Searching for the best lower bound from a fixed number of operators: 6 electrons in 5 orbitals of carbon suboxide

Carbon suboxide (C₃O₂, SMILES O=C=C=C=O, with its heavy atoms numbered from the left). It lies along z. Bond lengths in Å: C2–C3, C3–C4 1.27; C4–O5 1.16. We keep 6 electrons in 5 localized RHF/6-31G orbitals, and freeze the other 28. Filled in the mean field: 1 = πx(C4–O5), 2 = πy(C4–O5), 3 = πy(C2–C3–C4). Empty: 4 = πx*(C3–C4–O5), 5 = πy*(C3–C4–O5).

Let a_p and b_p remove an up and a down electron from orbital p, and E_pq = a_p†a_q + b_p†b_q. Then H = Σ h_pq E_pq + ½ Σ (pq|rs) (E_pq E_rs − δ_qr E_ps) is defined by these rounded integrals, with h_pq = h_qp and (pq|rs) = (qp|rs) = (rs|pq). Any others are set to zero. That can drop small repulsion integrals, apart from their mean field, which we add to h. With that and the rounding, this H is only a model of the active space. Energies are in millihartree.
h11 = −2902, h22 = −2898, h33 = −1939, h44 = −2142, h55 = −2111, h14 = −233, h23 = −149, h25 = −245, h35 = 214
(11|11) = 645, (11|22) = 589, (11|33) = 245, (11|44) = 467, (11|55) = 439, (22|22) = 645, (22|33) = 251, (22|44) = 439, (22|55) = 467, (33|33) = 457, (33|44) = 357, (33|55) = 377, (44|44) = 521, (44|55) = 482, (55|55) = 521
(12|12) = 28, (14|14) = 118, (15|15) = 11, (23|23) = 15, (24|24) = 11, (25|25) = 118, (34|34) = 8, (35|35) = 78, (45|45) = 20
(11|14) = 130, (11|23) = 20, (11|25) = 110, (11|35) = −68, (22|14) = 110, (22|23) = 20, (22|25) = 130, (22|35) = −75, (33|14) = −56, (33|23) = −5, (33|25) = −63, (33|35) = 52, (44|14) = −24, (44|23) = 31, (44|25) = −17, (44|35) = −53, (55|14) = −17, (55|23) = 36, (55|25) = −24, (55|35) = −63
(12|15) = 10, (12|24) = 10, (12|34) = −3, (12|45) = 14, (13|15) = −2, (13|24) = −2, (13|34) = −3, (13|45) = 3, (14|23) = −13, (14|25) = 96, (15|24) = 11, (15|34) = 2, (15|45) = −3, (23|25) = −17, (23|35) = −29, (24|34) = 2, (24|45) = −3, (25|35) = 5, (34|45) = −5

E₀ is the lowest energy of this finite-basis H for 6 electrons with total spin 0. ⟨H⟩ is linear in the moments γ_pq = ⟨E_pq⟩ and Γ(pq|rs) = ⟨E_pq E_rs⟩ − δ_qr γ_ps, the spin-free one- and two-electron reduced density matrices (RDMs). As H is real, we can take the state to be real, with γ_pq = γ_qp and Γ(pq|rs) = Γ(rs|pq) = Γ(qp|sr). Minimizing ⟨H⟩ over all values of the moments that meet a chosen set of necessary conditions is a semidefinite program, and gives a lower bound (the variational 2-RDM method, or bootstrap).

Our operators are the excitations E_pq, the triplet excitations M_pq = √6 b_p†a_q, the singlet pairs S_pq = b_q a_p + b_p a_q, the triplet pairs T_pq = √6 a_q a_p, the hole pairs S† and T†, and c_p = √2 a_p and c†. The square roots only clear fractions. Averaging a state over all directions of its spin leaves γ and Γ unchanged, so we always do so, for trial states too. Then γ and Γ determine the averages of our operators' products. Normal ordering gives
⟨M_pq†M_rs⟩ = 3δ_pr γ_qs − Γ(qp|rs) − 2Γ(qs|rp)
⟨S_pq†S_rs⟩ = Γ(pr|qs) + Γ(ps|qr)
⟨T_pq†T_rs⟩ = Γ(pr|qs) − Γ(ps|qr)
For holes, add 2δ_pq w_rs + 2δ_rs w_pq − δ_ps w_rq − δ_rq w_ps to each Γ(pq|rs), where w = δ − γ.

The N-representability conditions that we impose are:
- Sum rules, two for the number of electrons and one for the total spin: Σ γ_pp = 6, Σ_r Γ(pq|rr) = 5γ_pq and Σ_r Γ(pr|rq) = −γ_pq.
- Box bounds: 0 ≤ γ_pp ≤ 2, 0 ≤ Γ(pp|qq) ≤ 4, and any other γ is within ±1 and Γ within ±2.
- ⟨A†A⟩ ≥ 0 for each single operator A above.
- The square O†O has ⟨O†O⟩ ≥ 0 for every real combination O of the operators in a chosen basis, so that their moment matrix ⟨A†B⟩ is positive semidefinite. It has a block for each type of operator, and the constant 1 counts as type E. Complete blocks give the P (S, T), Q (S†, T†) and G (E, M) conditions.

This H is small enough to diagonalize, so we do that first. To make a trial state, we take the main kets of the exact lowest state, and optimize and round their amplitudes. This trial state, which we don't normalize, gives an upper bound. In its kets, pq creates the singlet pair a_p†b_q† + a_q†b_p†, and pp creates a_p†b_p†.
ψ = 500|11 22 33⟩ − 44|22 33 44⟩ − 42|11 33 55⟩ − 33|11 22 55⟩ − 28|14 25 33⟩ − 13|14 22 33⟩ − 11|11 25 33⟩ − 10|14 33 55⟩ − 10|25 33 44⟩ + 5|12 33 45⟩ − 4|11 33 44⟩ + 4|14 22 55⟩ − 4|22 33 55⟩ + 4|22 44 55⟩ + 3|14 22 35⟩ − 2|14 23 55⟩
Its energy is U ≈ −9525.205, and its correlation energy, counted from its first ket, is 48. The orbitals hold 1.97, 1.97, 1.99, 0.03 and 0.04 electrons. By the gap we mean U minus the lower bound, and by a gain or loss a rise or fall of the lower bound. We also solve with complete blocks beforehand, and use that bound and E₀ to judge our progress and decide when to stop.

We start with the operators that come nearest to annihilating ψ, those whose ⟨A†A⟩ in ψ is under 0.2 times its average over all states with this number and spin:
Block E: all but the constant, E11, E22, E33, E41, E42, E43, E51, E52 and E53
Block M: all but M41, M42, M43, M51, M52 and M53
Block S: all but S11, S12, S13, S22, S23 and S33
Block S†: all but S44†, S45† and S55†
Block T: all but T12, T13 and T23
Block T†: all but T45†
Block c: c4, c5
Block c†: c1†, c2†, c3†
The bound is then −10639.

We may add 15 operators, and want the smallest gap. We first choose them greedily. At each step we look for single operators or small groups that would rule out the current minimizer, and shortlist them, mainly by cheap estimates that use ψ. We try each candidate by solving again, and keep the one that raises the bound most per operator. Those that we show or work through are picked afterwards: the winner, and a sample that favours large gains and violations. Choices are made before rounding, and ties or very near ties are broken arbitrarily. Gains, losses and computed bounds follow from the rounded gaps, so a very small gain or loss shows as zero. Moments, matrix entries, weights and other diagnostics are each rounded from unrounded values, so they can disagree in the last digits, or show as zero when small. Numbers are computed in floating point unless they are called proved. Proved bounds are rounded outwards, and the windows between them come from the printed numbers, as do percentages. By the minimizer we mean the optimal moments, taken near their analytic centre if they aren't unique.

In tables, O combines the new operators, and perhaps some already in the basis, so that its square has a negative average at the minimizer.

Steps 1 to 6, showing only what we keep:
step | gap | add | O | ⟨O†O⟩ | in ψ | gain
1 | 1114 | E52 | E14 + E25 + E52 | −6.0 | 1.4 | 572
2 | 542 | M41 | M14 − 0.6 M41 | −5.2 | 1.5 | 259
3 | 282.6 | S55† | S33† + 0.6 S55† | −3.4 | 1.1 | 172.4
4 | 110.2 | S44† | S22† + S23† + S44† | −12 | 3.9 | 48.8
5 | 61.4 | E41 | E35 − 0.6 E41 | −1.7 | 0.70 | 38.2
6 | 23.23 | E22 | E14 + E25 + 0.3 E22 + 0.3 E41 + 0.3 E52 | −0.34 | 0.32 | 7.68

The dual solution is a certificate: it writes ⟨H⟩ as the bound plus nonnegative terms, such as weighted squares. A term's slack is its value in ψ, so the slacks add up to the gap and show where the bound, or ψ, falls short. In a tight certificate, an operator's square can therefore have a large weight only if the operator nearly annihilates ψ. A certificate's split into squares isn't unique, so squares that we quote in different places can come from different splits. If a square averages to −v at the minimizer, forcing it up to zero should raise the bound by about kv²/2, where k is its stiffness. A new operator often gains more than that, since it allows other squares too. One extra solve gives the stiffness of every square: 1/k = gᵀ(∇²Φ)⁻¹g, where g is the gradient of that average with respect to the independent moments, and Φ = −μ Σ log det is the interior-point solver's barrier, summed over the blocks and scalar inequalities, at the central path's point with μ = gap/200.

Step 7. The gap is 15.55. We try 21 candidates, and show 6.
Slack in each block or other part of the certificate, leaving out any that rounds to zero: E 4.7, M 3.6, S 0.2, S† 3.7, T† 3.4.
Terms with most slack, taking at most one from each block: the square of E25 + 0.85 E14 − 0.24 E55 + 0.23 E52 + … with weight 193 has 3.3; the square of M25 + 0.9 M55 + 0.87 M44 + 0.71 M14 + … with weight 33 has 3.2; the square of T12† + 0.22 T15† − 0.19 T24† − 0.06 T34† + … with weight 162 has 2.3.
add | lowest eigenvector of the enlarged matrix | eigenvalue −v | eigenvector's square in ψ | k | kv²/2 | gain
E33 | 0.5 E14 + 0.4 E22 − 0.4 E44 − 0.4 E33 + … | −0.029 | 0.012 | 4200 | 1.8 | 4.22
M51 | M24 − 0.2 M21 − 0.1 M51 − 0.1 M54 + … | −0.088 | 0.036 | 420 | 1.6 | 2.25
M52 | 0.7 M14 + 0.6 M25 − 0.1 M52 − 0.1 M41 + … | −0.12 | 0.060 | 460 | 3.3 | 3.72
S11 | 0.9 S44 + 0.3 S55 − 0.3 S14 + 0.07 S11 + … | −0.016 | 0.0071 | 640 | 0.08 | 0.16
S45† | S12† + 0.2 S45† + 0.1 S24† + 0.06 S13† + … | −0.11 | 0.050 | 690 | 4.2 | 6.70
T45† | 0.8 T12† − 0.4 T24† − 0.3 T13† + 0.03 T45† + … | −0.0056 | 0.0037 | 11000 | 0.17 | 0.51
We keep S45†, which puts a singlet pair into πx*(C3–C4–O5) and πy*(C3–C4–O5). To see why S12† and S45† go together, note that S12†|14 25 33⟩ = S45†|11 22 33⟩ and S12†|12 33 45⟩ = −2 S45†|11 22 33⟩. In ψ, |14 25 33⟩, |12 33 45⟩ and |11 22 33⟩ have amplitudes −28, 5 and 500, so they cancel in S12† + 0.076 S45†. Its square averages to 0.0019 in ψ, against 0.013 for S12† alone. The new certificate has S45† in the square of S12† + 0.27 S24† + 0.21 S15† + 0.11 S13† + 0.06 S45† + …, with weight 199, and its cross terms with S45† supply 2.7 of the coefficient 4 of Γ(15|34) in ⟨H⟩.

Step 8. The gap is 8.85. We try 19 candidates, and show 7.
Terms with most slack: the square of E25 + 0.98 E14 − 0.24 E55 + 0.23 E41 + … with weight 172 has 2.4; the square of T12† + 0.26 T15† − 0.18 T24† − 0.14 T34† + … with weight 129 has 2.0; the square of S33† + 0.26 S22† + 0.24 S23† + 0.23 S11† + … with weight 145 has 1.4.
The minimizer has Γ(15|24) = 0.17 (0.09 in ψ; coefficient 22 in ⟨H⟩, counting every term with this moment) and Γ(11|44) = 0.047 (0.017 in ψ). For A = M25, B = M14, C = M52 and D = M41,
⟨A†A⟩ = 3γ55 − 2Γ(22|55) − Γ(25|52) = 0.0561
⟨A†B⟩ = −2Γ(12|54) − Γ(14|52) = 0.0105, ⟨B†B⟩ = 3γ44 − 2Γ(11|44) − Γ(14|41) = 0.065
⟨A†C⟩ = −3Γ(25|25) = 0.515, ⟨B†C⟩ = −Γ(14|25) − 2Γ(15|24) = −0.047, ⟨C†C⟩ = 3γ22 − 2Γ(22|55) − Γ(25|52) = 5.78
⟨A†D⟩ = −Γ(14|25) − 2Γ(15|24) = −0.047, ⟨B†D⟩ = −3Γ(14|14) = 0.527, ⟨C†D⟩ = −2Γ(12|54) − Γ(14|52) = 0.01, ⟨D†D⟩ = 3γ11 − 2Γ(11|44) − Γ(14|41) = 5.77
So O = A − 0.8B − 0.1C + 0.08D has ⟨O†O⟩ = −0.010, against 0.016 in ψ.
Adding M52 would give the enlarged matrix the lowest eigenvalue −0.015, whose eigenvector's square has stiffness 1200, which suggests a gain of 0.14. It gains 0.19.
Other candidates:
add | eigenvector | −v | in ψ | k | kv²/2 | gain
E33 | 0.7 E14 + 0.4 E25 + 0.4 E22 − 0.4 E33 + … | −0.019 | 0.0059 | 12000 | 2.2 | 3.81
E42 | 0.9 E15 − 0.2 E24 + 0.2 E13 − 0.08 E42 + … | −0.0094 | 0.0058 | 4800 | 0.21 | 0.31
E51 | 0.9 E24 − 0.3 E21 − 0.2 E15 − 0.09 E51 + … | −0.013 | 0.0058 | 4000 | 0.34 | 0.47
M53 | 0.9 M35 + 0.2 M32 + 0.2 M14 − 0.09 M53 + … | −0.032 | 0.011 | 790 | 0.40 | 0.55
S22, S33 | 0.9 S55 − 0.3 S35 + 0.2 S44 − 0.2 S25 + … | −0.043 | 0.012 | 790 | 0.73 | 0.66
T45† | T12† − 0.2 T24† − 0.2 T13† + 0.08 T45† + … | −0.033 | 0.0058 | 3200 | 1.7 | 2.96
We keep E33, which counts the electrons in πy(C2–C3–C4). Note that E22|11 22 33⟩ = E33|11 22 33⟩. So this ket of ψ is annihilated by E22 − E33. Its square averages to 0.064 in ψ, against 3.9 for E22 alone. The new certificate has E33 in the square of E25 + 0.98 E14 + 0.41 E22 − 0.37 E33 + …, with weight 177.

Step 9. The gap is 5.04. We try 19 candidates, and show 8.
Terms with most slack: the square of E25 + 0.66 E14 + 0.34 E22 − 0.3 E33 + … with weight 234 has 1.3; the square of T12† + 0.59 T15† + 0.3 T24† − 0.13 T13† + … with weight 40 has 0.6.
(a) The minimizer has Γ(15|34) = −0.10 (−0.01 in ψ; coefficient 4 in ⟨H⟩) and Γ(35|35) = −0.159 (−0.129 in ψ; coefficient 78 in ⟨H⟩). For A = M35, B = M14, C = M41 and D = M53,
⟨A†A⟩ = 3γ55 − 2Γ(33|55) − Γ(35|53) = 0.032
⟨A†B⟩ = −2Γ(13|54) − Γ(14|53) = 0.008, ⟨B†B⟩ = 3γ44 − 2Γ(11|44) − Γ(14|41) = 0.057
⟨A†C⟩ = −Γ(14|35) − 2Γ(15|34) = 0.152, ⟨B†C⟩ = −3Γ(14|14) = 0.50, ⟨C†C⟩ = 3γ11 − 2Γ(11|44) − Γ(14|41) = 5.80
⟨A†D⟩ = −3Γ(35|35) = 0.476, ⟨B†D⟩ = −Γ(14|35) − 2Γ(15|34) = 0.15, ⟨C†D⟩ = −2Γ(13|54) − Γ(14|53) = 0.01, ⟨D†D⟩ = 3γ33 − 2Γ(33|55) − Γ(35|53) = 5.86
So O = A + 0.6B − 0.1C − 0.1D has ⟨O†O⟩ = −0.025, against 0.024 in ψ.
Adding M53 would give eigenvalue −0.026 and stiffness 980, so we expect 0.33. It gains 0.44.
(b) The minimizer has Γ(11|22) = 3.857 (3.887 in ψ) and Γ(12|21) = −1.922 (−1.940 in ψ; coefficient 28 in ⟨H⟩). For A = T12† and B = T45†,
⟨A†A⟩ = 6 − 3γ11 − 3γ22 + Γ(11|22) − Γ(12|21) = 0.007
⟨A†B⟩ = Γ(14|25) − Γ(15|24) = −0.41, ⟨B†B⟩ = 6 − 3γ44 − 3γ55 + Γ(44|55) − Γ(45|54) = 5.77
So O = A + 0.07B has ⟨O†O⟩ = −0.022, against 0.0067 in ψ.
Adding T45† would give eigenvalue −0.026 and stiffness 3600, so we expect 1.2. It gains 1.49.
Gains from other candidates: the constant → 1.08; E43 → 0.16; M51 → 0.00; M52 → 0.36; S11 → 0.03; S22 and S33 → 0.98.
We keep T45†, which puts a triplet pair into πx*(C3–C4–O5) and πy*(C3–C4–O5). Note that T12†|14 25 33⟩ = T45†|11 22 33⟩. These kets have amplitudes −28 and 500 in ψ, so they cancel in T12† + 0.056 T45†. Its square averages to 0.0054 in ψ, against 0.023 for T12† alone. The new certificate has T45† in the square of T12† + 0.22 T15† − 0.16 T13† + 0.05 T45† + …, with weight 100, and its cross terms with T45† supply 1.5 of the coefficient 4 of Γ(15|34) in ⟨H⟩.

Step 10. The gap is 3.55. We try 17 candidates, and show 6.
Slack by part: E 1.48, M 0.99, S† 0.75, T† 0.33.
Terms with most slack: the square of E25 + 0.8 E14 + 0.32 E22 − 0.27 E33 + … with weight 210 has 1.0; the square of M45 + M12 − 0.28 M15 − 0.24 M54 + … with weight 11 has 0.5.
The minimizer has Γ(25|25) = −0.20 (−0.16 in ψ; coefficient 118 in ⟨H⟩) and Γ(45|45) = −0.005 (0.003 in ψ; coefficient 20 in ⟨H⟩). For A = S55, B = S25, C = S44 and D = S22,
⟨A†A⟩ = 2Γ(55|55) = 0.0450
⟨A†B⟩ = 2Γ(25|55) = 0.023, ⟨B†B⟩ = Γ(22|55) + Γ(25|52) = 0.032
⟨A†C⟩ = 2Γ(45|45) = −0.011, ⟨B†C⟩ = 2Γ(24|54) = 0.007, ⟨C†C⟩ = 2Γ(44|44) = 0.06
⟨A†D⟩ = 2Γ(25|25) = −0.403, ⟨B†D⟩ = 2Γ(22|25) = −0.06, ⟨C†D⟩ = 2Γ(24|24) = −0.08, ⟨D†D⟩ = 2Γ(22|22) = 3.90
So O = A − 0.4B + 0.3C + 0.1D has ⟨O†O⟩ = −0.013, against 0.026 in ψ.
Adding S22 would give eigenvalue −0.016 and stiffness 1700, so we expect 0.22. It gains 0.22.
Other candidates:
add | eigenvector | −v | in ψ | k | kv²/2 | gain
1 | 0.7 E25 − 0.2 E55 − 0.2 E33 + 0.6 + … | −0.0021 | 0.0018 | 210000 | 0.46 | 0.73
E11 | 0.8 E25 + 0.4 E11 − 0.3 E55 − 0.2 E22 + … | −0.0070 | 0.0020 | 15000 | 0.37 | 0.73
E42 | 0.7 E24 − 0.7 E15 + 0.3 E54 + 0.03 E42 + … | −0.0019 | 0.0022 | 19000 | 0.03 | 0.07
M53 | 0.9 M35 + 0.3 M14 + 0.3 M32 − 0.07 M53 + … | −0.024 | 0.0041 | 1100 | 0.32 | 0.46
S11, S22 | 0.8 S55 + 0.5 S44 − 0.3 S25 − 0.2 S14 + … | −0.026 | 0.014 | 1100 | 0.37 | 0.34
We keep the constant.

With 10 operators added, the bound is −9528.028 and the gap is 2.823. We stop here, because the gap is already small enough. From now on we allow only 10 operators, instead of 15.

Later choices can make earlier ones redundant, so we next try swaps. We take out each of the added operators in turn, try up to 20 likely others in its place, and list the best of them. For up to seven rounds we make the best swap, unless it gains very little. After the first round, a table may show only the best swap and a random sample of the others.

Swap 1. The gap is 2.823.
take out | gap without it | put in | gap then
1 | 3.55 | E11 | 2.823
E22 | 2.849 | M53 | 2.588
E33 | 4.98 | E11 | 2.823
E41 | 30.5 | E53 | 30.1
E52 | 30.1 | E53 | 29.71
M41 | 2.944 | E53 | 2.674
S44† | 50.3 | E42 | 21.16
S45† | 9.31 | M52 | 4.32
S55† | 182.7 | M53 | 34.8
T45† | 3.96 | E51 | 3.52
Without E22, the minimizer has γ55 = 0.0382 (0.0406 in ψ) and Γ(35|35) = −0.145 (−0.129 in ψ; coefficient 78 in ⟨H⟩). For A = M35 and B = M53,
⟨A†A⟩ = 3γ55 − 2Γ(33|55) − Γ(35|53) = 0.017
⟨A†B⟩ = −3Γ(35|35) = 0.44, ⟨B†B⟩ = 3γ33 − 2Γ(33|55) − Γ(35|53) = 5.87
So O = A − 0.07B has ⟨O†O⟩ = −0.016, against 0.0010 in ψ.
We swap E22 for M53.

Swap 2. The gap is 2.588.
Terms with most slack: the square of E25 + 0.98 E14 − 0.52 E33 + 1.14 + … with weight 185 has 0.6; the square of S22† + 0.87 S11† + 0.8 S33† + 0.3 S14† + … with weight 49 has 0.41; the square of M54 + 0.75 M21 − 0.53 M45 − 0.34 M12 + … with weight 7.8 has 0.25.
take out | gap without it | put in | gap then
1 | 6.37 | E22 | 3.09
E33 | 5.73 | E22 | 4.30
E41 | 30.3 | E53 | 30.1
E52 | 29.77 | E53 | 29.66
M41 | 2.763 | S11 | 2.596
M53 | 2.849 | E53 | 2.608
S44† | 50.3 | M42 | 21.14
S45† | 9.49 | M52 | 4.28
S55† | 35.0 | E51 | 13.82
T45† | 3.79 | E51 | 3.35
These swaps would gain very little, if anything, so we stop.

A greedy search favours the blocks that it has already opened. So for each block that lacks more than 5 operators at the start, we also try filling it first, and using the others only once it stops gaining. In both stages we undo any last steps that gain little per operator. These are the operators picked, with the gap after each:
Block E first: E52 → 542; E41 → 307; E53 → 167.4; E42 → 95.9; E51 → 65.7; E43 → 51.6; E22 and E33 → 34.6; the constant → 33.1; S55† → 17.87.
Block M first: M52 → 800; M42 → 536; M41 → 306; M53 → 176.3; M51 → 122.2; M43 → 107.9; E52 → 58.1; E41 → 24.59; E22 → 20.84; S55† → 11.97.
Block S first: S22 → 870; S11 → 635; S33 → 469; S12 → 385; S23 → 357; E41 → 79.4; E52 → 42.2; M53 → 27.99; S55† → 22.58; E11 → 16.04.
We also try a beam search, with a tighter shortlist. It extends each basis by only its most promising candidates, and keeps the best four such bases of each size, counting those with equal gaps as one. It picks these, with the gap after each: E41 → 565; S55† → 162.9; S45† → 101.5; S44† → 49.8; E52 → 21.71; the constant → 9.55; E33 → 4.55; T45† → 2.994; S22 and S33 → 2.551.

We can also work downwards, by completing blocks and then repeatedly dropping the new operators that the certificate needs least, until few enough are left:
blocks completed | new operators | gap with them all | left after pruning | gap
all | 34 | 1.564 | 1, E11, E22, E41, E52, E53, S44†, S45†, S55†, T45† | 2.674

The best choice that we kept is the constant, E33, E41, E52, S22, S33, S44†, S45†, S55† and T45†, with a gap of 2.551 against the greedy 2.823. It has 8 operators in common with the greedy choice.

Completing every block, which gives all of P, Q and G, would leave a gap of 1.564. Adding the T1 and T2 conditions as well, ⟨O†O + OO†⟩ ≥ 0 for every cubic O, would leave 0.266.

The sum-of-squares certificate for the conditions that we chose, rounded to rational numbers and verified in exact arithmetic, proves E₀ ≥ −9527.756. These are some of its main squares:
weight | operator | slack
235 | S33† + 0.18 S23† + 0.11 S35† − 0.08 S25† + … | 0.06
225 | E14 + 0.63 E25 − 0.42 E33 + 0.94 + … | 0.57
148 | M55 + 0.91 M22 + 0.84 M44 + 0.82 M11 + … | 0.15
129 | E25 − 0.3 E33 − 0.27 E44 + 0.64 + … | 0.26
111 | S11† + 0.31 S14† + 0.1 S44† + 0.1 S22† + … | 0.16
97 | S22† + 0.38 S25† + 0.09 S55† + 0.05 S14† + … | 0.06
Since S33† puts an electron into the nearly full πy(C2–C3–C4), it nearly annihilates ψ, and its square averages to only 0.018 there.

With the trial state, we have proved −9527.756 ≤ E₀ ≤ −9525.205, a window of 2.551, or 5.3% of ψ's correlation energy. Our earlier diagonalization gave E₀ ≈ −9525.451, so the lower bound is off by 2.305 and the upper by 0.246.